Which excitation classes a density-matrix bound needs: carbonyl selenide (OCSe), (6e, 6o)

The model geometry is linear, with these bond lengths in Å: C–O 1.15; C–Se 1.71. H is the Coulomb Hamiltonian of 6 electrons in the 6 natural orbitals of a ¹A₁ CASSCF/def2-SVP solution, with 21 inner orbitals (12 a₁, 1 a₂, 4 b₁, 4 b₂) kept full. This finite model is defined by its integrals in double precision, and its lower bounds say nothing about the continuum.

Orbitals (C2v labels; main atomic weights):
1 (a₁): σ(C–O); O 2p 64%, C 2p 23%
2 (b₁), 3 (b₂): π(C–O); O 2p 74%, C 2p 21%
4 (b₁), 5 (b₂): π*(C–O, C–Se); C 2p 54%, O 2p 21%, non-valence 14%
6 (a₁): σ*(C–O); C 2s 29%, C 2p 22%, O 2p 19%, non-valence 13%

The determinant Φ with occupations |222000⟩ lies at −2512.1911 hartree. E is H's lowest singlet eigenvalue, in millihartree (mEh) from there, and −E will be called the correlation energy. If operators are sorted by whether each index is filled or empty in Φ, which classes tighten the lower bound?

Energy bounds are rounded outwards (lower ones down, upper ones up). The gaps and percentages that follow come from the printed numbers.

⟨H⟩ is linear in the one- and two-electron density matrices (the moments), so its minimum under conditions that every state obeys is a lower bound, here certified in interval arithmetic. The minimizing moments are called the optimum. With annihilators a, occupations n = a†a and their total N, ⟨B†B⟩ ≥ 0 for any linear combination B of monomials aa (D), a†a† (Q) or a†a (G). For aaa (T1) or a†aa (T2), the three-electron terms cancel in ⟨B†B + BB†⟩ ≥ 0. The moments are spin-invariant, and obey the sum rules ⟨X(N − 6)⟩ = ⟨XS_z⟩ = 0 for X = 1 or a†a.

Full CI (55 ¹A₁ functions) gives a state Ψ with the leading weights |222000⟩ 0.951, |211110⟩ 0.013, |202200⟩ 0.0089, |220020⟩ 0.0089, |112101⟩ 0.0063, |121011⟩ 0.0063 and occupations 1.980, 1.959, 1.959, 0.040, 0.040, 0.020. Ψ proves E ≤ −121.634 and is numerically exact, so a lower bound's gap to that is its own slack. DQG gives E ≥ −124.82 in 0.06 s, a gap of 3.186 mEh, or 2.6% of the correlation energy.

Write o for an annihilator on the filled orbitals 1, 2 and 3, and v for one on the empty 4, 5 and 6. The column Φ has ⟨B†B⟩, or ⟨B†B + BB†⟩, in Φ for a monomial B on distinct spin orbitals. Moments are uncertified. Barring one class of monomials from the B of DQG gives:
class | monomials | Φ | E ≥ without it | factor on the gap
oo (D) | C(6,2) = 15 | 1 | −128.71 | ×2.22
ov (D) | 6×6 = 36 | 0 | −124.88 | ×1.02
vv (D) | C(6,2) = 15 | 0 | −128.71 | ×2.22
o†o† (Q) | C(6,2) = 15 | 0 | −128.23 | ×2.07
o†v† (Q) | 6×6 = 36 | 0 | −125.08 | ×1.08
v†v† (Q) | C(6,2) = 15 | 1 | −128.23 | ×2.07
o†o (G) | 6×6 = 36 | 0 | −132.89 | ×3.53
o†v (G) | 6×6 = 36 | 0 | −726 | ×190
v†o (G) | 6×6 = 36 | 1 | −724 | ×189
v†v (G) | 6×6 = 36 | 0 | −133.08 | ×3.59

Without oo, the optimum violates D, for example on orbitals 2 [π(C–O)] and 4 [π*(C–O, C–Se)]. Take B₁ = a₂↓a₂↑ and B₂ = a₄↓a₄↑.
rounded mean of | Ψ | optimum
B₁†B₁ = n₂↑n₂↓ | 0.9695 | 0.9700
B₂†B₂ = n₄↑n₄↓ | 0.0101 | 0.0097
B₁†B₂ = a†₂↑a†₂↓a₄↓a₄↑ | −0.0958 | −0.1080
In the last column the cross term's size exceeds the Cauchy–Schwarz limit √(0.9700×0.0097) = 0.0970. For B = B₁ + 8B₂, ⟨B†B⟩ = 0.9700 + 64×0.0097 − 16×0.1080 = −0.1372, against 0.0831 in Ψ.

Without o†o†, the optimum violates Q, for example on orbitals 2 [π(C–O)] and 4 [π*(C–O, C–Se)]. Take B₁ = a†₄↑a†₄↓ and B₂ = a†₂↑a†₂↓.
rounded mean of | Ψ | optimum
B₁†B₁ = (1−n₄↑)(1−n₄↓) = 1 − n₄↑ − n₄↓ + n₄↑n₄↓ | 0.9696 | 0.9701
B₂†B₂ = (1−n₂↑)(1−n₂↓) = 1 − n₂↑ − n₂↓ + n₂↑n₂↓ | 0.0101 | 0.0096
B₁†B₂ = a₄↓a₄↑a†₂↑a†₂↓ = a†₂↑a†₂↓a₄↓a₄↑ | −0.0958 | −0.1070
In the last column the cross term's size exceeds the Cauchy–Schwarz limit √(0.9701×0.0096) = 0.0965. For B = B₁ + 8B₂, ⟨B†B⟩ = 0.9701 + 64×0.0096 − 16×0.1070 = −0.1275, against 0.0832 in Ψ.

Without o†v, the optimum violates G, for example on orbitals 1 [σ(C–O)], 2 [π(C–O)], 4 [π*(C–O, C–Se)] and 6 [σ*(C–O)]. Take B₁ = a†₆↓a₁↓, B₂ = a†₄↑a₂↑ and B₃ = a†₁↑a₆↑.
rounded mean of | Ψ | optimum
B₁†B₁ = n₁↓(1−n₆↓) = n₁↓ − n₁↓n₆↓ | 0.989 | 0.899
B₂†B₂ = n₂↑(1−n₄↑) = n₂↑ − n₂↑n₄↑ | 0.979 | 0.897
B₃†B₃ = (1−n₁↑)n₆↑ = n₆↑ − n₁↑n₆↑ | 0.009 | 0.101
B₁†B₂ = a†₁↓a₆↓a†₄↑a₂↑ = −a†₁↓a†₄↑a₆↓a₂↑ | −0.009 | 0.000
B₁†B₃ = a†₁↓a₆↓a†₁↑a₆↑ = a†₁↑a†₁↓a₆↓a₆↑ | −0.054 | −0.301
B₂†B₃ = a†₂↑a₄↑a†₁↑a₆↑ = −a†₁↑a†₂↑a₆↑a₄↑ | 0.031 | 0.301
For B = B₁ − B₂ + 3B₃, the last column gives ⟨B†B⟩ = 0.899 + 0.897 + 9×0.101 − 2×0.000 − 6×0.301 − 6×0.301 = −0.907, against 1.557 in Ψ.

Now add one three-index class to DQG. An eigenvalue is the least value of a condition's mean square over B with coefficients of norm 1, here at the DQG optimum (– if above −10⁻⁵).
class | monomials | Φ | eigenvalue | E ≥ | gap closed
ooo (T1) | C(6,3) = 20 | 1 | – | −124.82 | 0%
oov (T1) | C(6,2)×6 = 90 | 0 | −0.0016 | −124.23 | 19%
ovv (T1) | 6×C(6,2) = 90 | 0 | −0.0015 | −124.37 | 14%
vvv (T1) | C(6,3) = 20 | 1 | – | −124.82 | 0%
o†oo (T2) | 6×C(6,2) = 90 | 0 | – | −124.82 | 0%
o†ov (T2) | 6×6×6 = 216 | 0 | −0.00063 | −124.28 | 17%
o†vv (T2) | 6×C(6,2) = 90 | 1 | – | −124.82 | 0%
v†oo (T2) | 6×C(6,2) = 90 | 1 | – | −124.82 | 0%
v†ov (T2) | 6×6×6 = 216 | 0 | −0.00079 | −124.28 | 17%
v†vv (T2) | 6×C(6,2) = 90 | 0 | – | −124.82 | 0%

Within oov, the DQG optimum violates T1, for example on orbitals 1 [σ(C–O)], 2 [π(C–O)], 4 [π*(C–O, C–Se)] and 6 [σ*(C–O)]. Take B₁ = a₄↑a₂↓a₁↑ and B₂ = a₆↑a₁↓a₁↑ (braces are anticommutators).
rounded mean of | Ψ | DQG
{B₁†, B₁} = n₁↑n₂↓n₄↑ + (1−n₁↑)(1−n₂↓)(1−n₄↑) = 1 − n₁↑ − n₂↓ − n₄↑ + n₁↑n₂↓ + n₁↑n₄↑ + n₂↓n₄↑ | 0.0109 | 0.0111
{B₂†, B₂} = n₁↑n₁↓n₆↑ + (1−n₁↑)(1−n₁↓)(1−n₆↑) | 0.0006 | −0.0001
{B₁†, B₂} = [n₁↑ + (1−n₁↑)]a†₂↓a†₄↑a₆↑a₁↓ = a†₂↓a†₄↑a₆↑a₁↓ | 0.0011 | 0.0021
The last column's −0.0001 for B₂ is already impossible, and the cross term makes it worse. For B = B₁ − 4B₂, ⟨B†B + BB†⟩ = 0.0111 − 16×0.0001 − 8×0.0021 = −0.0073, against 0.0117 in Ψ. Alone, this 2×2 block gives E ≥ −124.78, closing 1.3% of the gap.

Two classes in the same B also bring their cross terms. The best six of the 21 pairs within T1 or T2:
pair | their separate shares | E ≥ | gap closed
o†oo with v†ov | 0% and 17% | −124.06 | 24%
o†ov with v†vv | 17% and 0% | −124.07 | 24%
o†vv with v†ov | 0% and 17% | −124.13 | 22%
oov with ovv | 19% and 14% | −124.16 | 21%
o†ov with v†ov | 17% and 17% | −124.17 | 20%
ovv with ooo | 14% and 0% | −124.20 | 19%

Across o†oo and v†ov, the DQG optimum violates T2, for example on orbitals 1 [σ(C–O)], 2 [π(C–O)], 4 [π*(C–O, C–Se)] and 6 [σ*(C–O)]. Take B₁ = a†₁↓a₂↑a₁↑ and B₂ = a†₄↓a₆↑a₁↑.
rounded mean of | Ψ | DQG
{B₁†, B₁} = n₁↑(1−n₁↓)n₂↑ + (1−n₁↑)n₁↓(1−n₂↑) = n₁↓ − n₁↑n₁↓ + n₁↑n₂↑ − n₁↓n₂↑ | 0.0052 | 0.0054
{B₂†, B₂} = n₁↑(1−n₄↓)n₆↑ + (1−n₁↑)n₄↓(1−n₆↑) | 0.0007 | 0.0000
{B₁†, B₂} = [n₁↑ + (1−n₁↑)]a†₂↑a†₄↓a₆↑a₁↓ = a†₂↑a†₄↓a₆↑a₁↓ | −0.0007 | −0.0017
In the last column B₂ has a mean square of about zero, which by Cauchy–Schwarz leaves no room for such a cross term. For B = B₁ + 3B₂, ⟨B†B + BB†⟩ = 0.0054 + 9×0.0000 − 6×0.0017 = −0.0048, against 0.0073 in Ψ. Alone, this 2×2 block gains next to nothing.

Across o†ov and v†vv, the DQG optimum violates T2, for example on orbitals 1 [σ(C–O)], 2, 3 [π(C–O)], 4, 5 [π*(C–O, C–Se)] and 6 [σ*(C–O)]. Take B₁ = a†₆↓a₆↑a₄↑, B₂ = a†₂↓a₆↑a₁↑ and B₃ = a†₂↓a₅↑a₃↑, with {B₁†, B₃} = 0.
rounded mean of | Ψ | DQG
{B₁†, B₁} = n₄↑n₆↑(1−n₆↓) + (1−n₄↑)(1−n₆↑)n₆↓ = n₆↓ + n₄↑n₆↑ − n₄↑n₆↓ − n₆↑n₆↓ | 0.00521 | 0.00508
{B₂†, B₂} = n₁↑(1−n₂↓)n₆↑ + (1−n₁↑)n₂↓(1−n₆↑) | 0.00065 | 0.00047
{B₃†, B₃} = (1−n₂↓)n₃↑n₅↑ + n₂↓(1−n₃↑)(1−n₅↑) | 0.00069 | 0.00022
{B₁†, B₂} = [n₆↑ + (1−n₆↑)]a†₂↓a†₄↑a₆↓a₁↑ = a†₂↓a†₄↑a₆↓a₁↑ | −0.00072 | −0.00170
{B₂†, B₃} = [(1−n₂↓) + n₂↓]a†₁↑a†₆↑a₅↑a₃↑ = a†₁↑a†₆↑a₅↑a₃↑ | −0.00038 | −0.00043
For B = B₁ + 3B₂ + 2B₃, the last column gives ⟨B†B + BB†⟩ = 0.00508 + 9×0.00047 + 4×0.00022 − 6×0.00170 − 12×0.00043 = −0.00517, against 0.00494 in Ψ. Alone, this 3×3 block gives E ≥ −124.79, closing 0.9% of the gap.

From the best pair, classes are added according to the eigenvalue that they expose at the last optimum.
added | eigenvalue | spin-adapted operators | E ≥ | gap over −E | DQG gap closed | seconds
o†oo, v†ov | −0.0023 | 117 | −124.06 | 2.0% | 24% | 0.09
o†vv | −0.00055 | 153 | −123.403 | 1.5% | 44% | 0.1
v†vv | −0.00050 | 189 | −122.579 | 0.78% | 70% | 0.1
o†ov | −0.00068 | 270 | −122.304 | 0.55% | 79% | 0.2
v†oo | −0.00006 | 306 | −122.153 | 0.43% | 84% | 0.2
ooo, oov, ovv, vvv | not calculated | 396 | −122.153 | 0.43% | 84% | 0.3

With 30% of the operators, o†oo and v†ov bring 28% of what all of T1 and T2 bring.